A Delsarte–Yudin test of the harmonic frame {0, 1, 2, 3, 6, 8} modulo 12 as a ground state of 1/r on ℂP⁵

N = 12 pure states of a system with 6 levels act as classical particles. Unit vectors x and y have the distance r = √(1 − |⟨x,y⟩|²). The energy E sums 1/r over all 66 pairs, and E₀ is its minimum. The candidate is the states with amplitudes ω^(ja)/√6, where ω = exp(2πi/12), a runs over 0, 1, 2, 3, 6, 8, and j = 0, …, 11.

Bounds are rounded outwards (lower ones down, upper ones up). Unlike other decimals, differences from a bound (also as percentages) use its printed value.

Among the a, the differences 1, 2, …, 6 modulo 12 occur 3, 3, 2, 2, 3, 4 times. So |Σ ω^(ja)|² = 3, 7, 0, 3, 3, 4 for j = 1, …, 6, and dividing by 36 gives the squared overlaps.

With t = |⟨x,y⟩|², a pair has f(t) = 1/(1 − t)^(1/2). The zonal polynomials of ℂP⁵ are P₁ = (6t − 1)/5, P₂ = (28t² − 14t + 1)/15, P₃ = (120t³ − 108t² + 24t − 1)/35, … Decimals are calculated from unrounded values, and then rounded.
t | partners n | f | P₁ | P₂ | P₃
0 | 2 | 1 | −1/5 | 1/15 | −1/35
1/12 | 6 | 1.044466 | −1/10 | 1/540 | 23/2520
1/9 | 1 | 1.06066 | −1/15 | −17/1215 | 121/8505
7/36 | 2 | 1.114172 | 1/30 | −43/972 | 181/13608
So E/N = ½ Σ n f = 5.7779. The candidate's structure factors S_k = 1 + Σ n P_k are S₁ = 0, S₂ = 422/405, S₃ = 2944/2835, so it's a 1-design. Any configuration's S_k are sums of squares, and for h = Σ c_k P_k,
2E/N = 12c₀ − h(1) + Σ n (f − h) + Σ_(k≥1) c_k S_k.
A bound needs h ≤ f and c₁, c₂, … ≥ 0.

Interpolating f at its own 0, 1/12, 1/12, 1/9, 1/9, 7/36, 7/36 gives Newton coefficients 1, 0.5335912, 0.4334096, 0.4032669, 0.3951859, 0.4364065, 0.4925386, and h = 1.110709 + 0.6980621 P₁ + 0.5720227 P₂ + 0.417253 P₃ + 0.2279789 P₄ + 0.07913104 P₅ + 0.01291622 P₆. It proves E₀/N ≥ 5.1052, and misses the candidate by (c₂S₂ + c₃S₃ + c₄S₄ + c₅S₅ + c₆S₆)/2 ≈ 0.673.

With S₁ = 0 the 11 partners have the mean t = 1/11, so Jensen's inequality suggests a tangent there. At t = 1/11, f = 1.048809 and f′ = 0.5768449, so the tangent is h = 1.092509 + 0.4807041 P₁. The slack f − h = (t − 1/11)² f⁽²⁾(ξ)/2 is nonnegative, like every derivative of f. Hence E₀/N ≥ (12c₀ − h(1))/2 ≈ (12 × 1.092509 − 1.573213)/2, and
5.76844 ≤ E₀/N ≤ 5.77790.

These bounds differ by 0.00946, which is 2.8% of the 0.333 saved over random positions. Of the slack, 38.4% comes from t = 0, 0.9% from t = 1/12, 1.0% from t = 1/9 and 59.7% from t = 7/36. The candidate is not a ground state: numerical descent reaches a verified E/N ≤ 5.76845, which is below the candidate's E/N by 0.00945, or over 99% of the gap. So 5.76844 ≤ E₀/N ≤ 5.76845.